What the relaxed density matrices get wrong: H₁₁²⁺ as a straight chain with spacing 1.00 Å (doublet), in 6-31G

H₁₁²⁺, as a straight chain with spacing 1.00 Å. Its nuclei are fixed at these points, in Å:
H1 0 0 −5
H2 0 0 −4
H3 0 0 −3
H4 0 0 −2
H5 0 0 −1
H6 0 0 0
H7 0 0 1
H8 0 0 2
H9 0 0 3
H10 0 0 4
H11 0 0 5
We keep all 9 electrons in 22 localized ROHF/6-31G orbitals of the doublet. Filled in Hartree–Fock: 1 = σ(H1–H2–H3), 2 = σ(H4–H5–H6), 3 = σ(H6–H7–H8), 4 = σ(H9–H10–H11). Half filled: 5 = s(H4) − s(H6) + s(H8). Empty: 6 = σ*(H1–H2), 7 = σ*(H2–H3–H4), 8 = σ*(H4–H5–H6), 9 = σ*(H6–H7–H8), 10 = σ*(H8–H9–H10), 11 = σ*(H10–H11). Outer (empty, and beyond the valence shells): 12 = s on H1; 13 = s on H2; 14 = s on H3; 15 = s on H4; 16 = s on H5; 17 = s on H6; 18 = s on H7; 19 = s on H8; 20 = s on H9; 21 = s on H10; 22 = s on H11.

H is the Hamiltonian in these orbitals, defined by its integrals rounded to doubles, and E₀ is its lowest doublet energy, in this finite basis and not the continuum. Energies are in millihartree, measured from the Hartree–Fock energy, rounded to −5.04467 hartree. Hartree–Fock means the solution that our iterations reach, which need not be the lowest. Bounds are proved, rounding errors included, and other numbers are only computed. The bounds are rounded outwards, and the windows between them come from the printed numbers. A solve can stop short of its optimum, usually by under 0.1 millihartree, so two solves of the same program can differ slightly.

A lower bound L comes from a semidefinite program that writes H − L as a sum of squares, plus terms that vanish at this electron number and spin. The P, Q and G conditions supply the squares O†O in which O is a sum of terms a_p a_q (P), of terms a†_p a†_q (Q), or of terms a†_p a_q and a constant (G). The T2′ condition supplies (C + u)†(C + u) + (C + v)(C + v)†, whose three-body parts cancel. Here C is a sum of cubic terms a†_p a_q a_r, and u and v are sums of single annihilators. We take the state with S_z = S, and use the terms of T2′ that change S_z by ½. The dual program minimizes the energy over one- and two-electron density matrices that give the vanishing terms a zero mean and no allowed square a negative one. No real state need have these relaxed density matrices. A square's mean is a quadratic form in its coefficients, so each condition says that this form's matrix has no negative eigenvalue. To write it, we normal-order the terms with respect to Hartree–Fock, and count distinct products of spin-orbital operators as orthonormal.

An upper bound comes from a trial state, for which we try two or more choices of orbitals and starting point, suggested by a rough solve with T2′, and keep the most promising. Apart from the bound, we compute the state's second-order perturbation correction, from a random sample of its terms if there are too many to sum. After the rough solve, each solve starts near the trial state's density matrices or from an earlier solution, so a relaxed value that hardly affects the lower bound can stay too close to the trial state's.

A selected-CI trial state of about 1.5 million determinants in natural orbitals gives E₀ ≤ −179.1, and second-order perturbation theory would lower its energy by 0.05. In the tables of lower bounds, each row adds its own conditions to P, Q and G. Some rows restrict the index triples pqr of C, but not u and v. Occupied means filled or half filled in Hartree–Fock, and outer orbitals are the empty ones beyond the valence shells. Before the bound comes the lowest eigenvalue of the added matrix at the relaxed density matrices of P, Q and G, in thousandths. A negative eigenvalue is a violation, and any above −0.05 is shown as 0.
conditions | T2′ triples | lowest eigenvalue | E₀ ≥ | window
(a) P, Q and G alone | 0 | – | −206.2 | 27.1
(b) T2′ with a repeated index | 1408 | −10.2 | −202.8 | 23.7
(c) T2′ with at least one index occupied | 5735 | −30.1 | −182.8 | 3.7
(d) T2′ in full | 10648 | −31.1 | −180.7 | 1.6

To see how each relaxation gets below the truth, we compare its density matrices with the trial state's, which are themselves only approximate. Write H as its Hartree–Fock energy plus the Fock operator and the repulsion, both normal-ordered with respect to Hartree–Fock. The class (pq|rs) holds the repulsion's terms that move one electron from q to p and another from s to r, and their adjoints, where f is a filled spin orbital and e an empty one. These are their means.
part of H | trial state | (a) | (b) | (c) | (d)
Fock operator | 238.8 | 303.5 | 299.9 | 259.0 | 247.6
(fe|fe), double excitations | −310.0 | −355.7 | −350.0 | −315.4 | −312.3
(fe|ef), exchange between a hole and a particle | 51.6 | 70.7 | 70.1 | 55.3 | 52.9
(ff|ee), attraction between a hole and a particle | −301.0 | −483.7 | −447.3 | −334.4 | −314.7
(ff|ff), scattering of two holes | 73.3 | 140.7 | 123.1 | 82.3 | 76.6
(ee|ee), scattering of two particles | 83.6 | 155.2 | 137.5 | 93.0 | 87.6
(ff|fe), a hole making a particle–hole pair | −2.5 | −15.2 | −14.9 | −6.5 | −4.1
(ee|fe), a particle making a particle–hole pair | −12.8 | −21.8 | −21.2 | −15.9 | −14.3
total, before rounding | −179.1 | −206.1 | −202.8 | −182.7 | −180.6

The Fock operator charges for moving electrons. These are the changes in occupation from Hartree–Fock, in thousandths, for some of the orbitals.
orbital | trial state | (a) | (b) | (c) | (d)
1 σ(H1–H2–H3) | −77 | −93 | −93 | −84 | −80
2 σ(H4–H5–H6) | −70 | −87 | −85 | −76 | −72
5 s(H4) − s(H6) + s(H8) | 4.4 | −1.7 | −2.9 | 6.3 | 5.6
6 σ*(H1–H2) | 50 | 62 | 63 | 54 | 52
7 σ*(H2–H3–H4) | 39 | 53 | 52 | 43 | 41
8 σ*(H4–H5–H6) | 46 | 54 | 54 | 49 | 48
12 outer s(H1) | 1.2 | 1.2 | 1.2 | 1.3 | 1.2

Next we sort the amplitudes ⟨a†_a↑ a†_b↓ a_j↓ a_i↑⟩ of the double excitations by their size in the trial state. The entries are the sums of their squares, in thousandths.
size (leaving out those under 0.0003) | number | trial state | (a) | (b) | (c) | (d)
over 0.03 | 20 | 77.8 | 93.5 | 85.6 | 78.6 | 78.1
0.01 to 0.03 | 120 | 31.5 | 45.0 | 43.4 | 32.3 | 31.9
0.003 to 0.01 | 558 | 16.5 | 25.8 | 26.8 | 17.6 | 16.9
0.001 to 0.003 | 942 | 3.18 | 6.35 | 5.85 | 3.39 | 3.25
0.0003 to 0.001 | 1385 | 0.50 | 1.5 | 1.3 | 0.53 | 0.51

Last, in each class, some of the single means that P, Q and G get most wrong. Each is of a†_p↑ a†_r↓ a_s↓ a_q↑, normal-ordered and in thousandths, and comes after its coefficient (pq|rs) in H.

Double excitations:
p,q,r,s | (pq|rs) | trial state | (a) | (b) | (c) | (d)
1,7,2,7: σ(H1–H2–H3), σ*(H2–H3–H4), σ(H4–H5–H6), σ*(H2–H3–H4) | 22 | −8.8 | −24.4 | −19.1 | −9.6 | −9.3
2,6,1,5: σ(H4–H5–H6), σ*(H1–H2), σ(H1–H2–H3), [s(H4) − s(H6) + s(H8)] | 12 | −20.4 | −33.7 | −32.0 | −21.2 | −20.8
2,8,2,8: σ(H4–H5–H6), σ*(H4–H5–H6), σ(H4–H5–H6), σ*(H4–H5–H6) | 122 | −78.6 | −96.7 | −91.6 | −79.7 | −79.1
2,9,2,5: σ(H4–H5–H6), σ*(H6–H7–H8), σ(H4–H5–H6), [s(H4) − s(H6) + s(H8)] | −32 | 22.0 | 36.2 | 32.6 | 23.3 | 22.8
4,10,4,5: σ(H9–H10–H11), σ*(H8–H9–H10), σ(H9–H10–H11), [s(H4) − s(H6) + s(H8)] | −47 | 41.5 | 55.1 | 52.8 | 42.3 | 41.9
5,6,2,7: [s(H4) − s(H6) + s(H8)], σ*(H1–H2), σ(H4–H5–H6), σ*(H2–H3–H4) | 8 | −9.1 | −22.1 | −21.4 | −9.7 | −9.4
7,2,5,2: σ*(H2–H3–H4), σ(H4–H5–H6), [s(H4) − s(H6) + s(H8)], σ(H4–H5–H6) | 22 | −15.3 | −29.1 | −26.2 | −16.4 | −16.0
9,5,10,3: σ*(H6–H7–H8), [s(H4) − s(H6) + s(H8)], σ*(H8–H9–H10), σ(H6–H7–H8) | 25 | −10.3 | −21.4 | −19.8 | −11.1 | −10.8
11,3,5,3: σ*(H10–H11), σ(H6–H7–H8), [s(H4) − s(H6) + s(H8)], σ(H6–H7–H8) | −14 | 13.2 | 25.7 | 23.9 | 14.6 | 14.2

Exchange between a hole and a particle:
p,q,r,s | (pq|rs) | trial state | (a) | (b) | (c) | (d)
9,5,2,9: σ*(H6–H7–H8), [s(H4) − s(H6) + s(H8)], σ(H4–H5–H6), σ*(H6–H7–H8) | −28 | −2.5 | −4.7 | −4.4 | −2.6 | −2.6
10,5,3,5: σ*(H8–H9–H10), [s(H4) − s(H6) + s(H8)], σ(H6–H7–H8), [s(H4) − s(H6) + s(H8)] | −19 | −0.8 | −2.9 | −2.0 | −1.1 | −1.0
11,4,4,5: σ*(H10–H11), σ(H9–H10–H11), σ(H9–H10–H11), [s(H4) − s(H6) + s(H8)] | 11 | −4.0 | −6.0 | −5.4 | −4.5 | −4.3

Attraction between a hole and a particle:
p,q,r,s | (pq|rs) | trial state | (a) | (b) | (c) | (d)
2,2,5,5: σ(H4–H5–H6), σ(H4–H5–H6), [s(H4) − s(H6) + s(H8)], [s(H4) − s(H6) + s(H8)] | 294 | −5.2 | −15.4 | −13.0 | −7.0 | −6.1
6,6,3,3: σ*(H1–H2), σ*(H1–H2), σ(H6–H7–H8), σ(H6–H7–H8) | 99 | −2.1 | −12.1 | −7.4 | −2.9 | −2.4
10,10,1,1: σ*(H8–H9–H10), σ*(H8–H9–H10), σ(H1–H2–H3), σ(H1–H2–H3) | 86 | −1.5 | −10.9 | −5.6 | −2.1 | −1.7

Scattering of two holes:
p,q,r,s | (pq|rs) | trial state | (a) | (b) | (c) | (d)
2,2,2,2: σ(H4–H5–H6), σ(H4–H5–H6), σ(H4–H5–H6), σ(H4–H5–H6) | 507 | 16.1 | 26.0 | 23.4 | 17.1 | 16.5
2,2,4,4: σ(H4–H5–H6), σ(H4–H5–H6), σ(H9–H10–H11), σ(H9–H10–H11) | 114 | 2.0 | 13.7 | 8.0 | 3.0 | 2.4
4,4,1,1: σ(H9–H10–H11), σ(H9–H10–H11), σ(H1–H2–H3), σ(H1–H2–H3) | 74 | 1.7 | 14.4 | 6.3 | 2.7 | 2.0

Scattering of two particles:
p,q,r,s | (pq|rs) | trial state | (a) | (b) | (c) | (d)
9,9,5,5: σ*(H6–H7–H8), σ*(H6–H7–H8), [s(H4) − s(H6) + s(H8)], [s(H4) − s(H6) + s(H8)] | 317 | 12.0 | 18.9 | 17.5 | 13.5 | 12.7
10,10,5,5: σ*(H8–H9–H10), σ*(H8–H9–H10), [s(H4) − s(H6) + s(H8)], [s(H4) − s(H6) + s(H8)] | 262 | 8.8 | 16.7 | 14.5 | 10.1 | 9.5
11,11,5,5: σ*(H10–H11), σ*(H10–H11), [s(H4) − s(H6) + s(H8)], [s(H4) − s(H6) + s(H8)] | 193 | 9.1 | 16.3 | 15.1 | 10.5 | 9.7

A hole making a particle–hole pair:
p,q,r,s | (pq|rs) | trial state | (a) | (b) | (c) | (d)
3,5,3,5: σ(H6–H7–H8), [s(H4) − s(H6) + s(H8)], σ(H6–H7–H8), [s(H4) − s(H6) + s(H8)] | 80 | −2.8 | −8.3 | −7.9 | −3.8 | −3.3
5,2,5,1: [s(H4) − s(H6) + s(H8)], σ(H4–H5–H6), [s(H4) − s(H6) + s(H8)], σ(H1–H2–H3) | −5 | −0.8 | 3.6 | 1.9 | −0.4 | −0.7

A particle making a particle–hole pair:
p,q,r,s | (pq|rs) | trial state | (a) | (b) | (c) | (d)
2,8,5,5: σ(H4–H5–H6), σ*(H4–H5–H6), [s(H4) − s(H6) + s(H8)], [s(H4) − s(H6) + s(H8)] | 15 | −0.7 | −4.1 | −2.1 | −1.2 | −1.0
3,9,5,9: σ(H6–H7–H8), σ*(H6–H7–H8), [s(H4) − s(H6) + s(H8)], σ*(H6–H7–H8) | −4 | 2.6 | 6.0 | 5.2 | 3.1 | 2.8
5,7,5,6: [s(H4) − s(H6) + s(H8)], σ*(H2–H3–H4), [s(H4) − s(H6) + s(H8)], σ*(H1–H2) | 12 | −0.5 | −3.7 | −2.1 | −0.9 | −0.7
5,10,5,5: [s(H4) − s(H6) + s(H8)], σ*(H8–H9–H10), [s(H4) − s(H6) + s(H8)], [s(H4) − s(H6) + s(H8)] | 21 | −3.6 | −7.8 | −5.9 | −4.4 | −4.1

With P, Q and G alone, 19 of the 27 errors here that have a nonzero coefficient lower the energy. Over whole classes, that relaxation's errors are 64.7 in the Fock operator, −45.7 in the double excitations, 19.1 in the exchange, −182.7 + 67.4 + 71.6 = −43.7 in the attraction and scattering together, and −12.7 − 9.0 = −21.7 in the last two classes.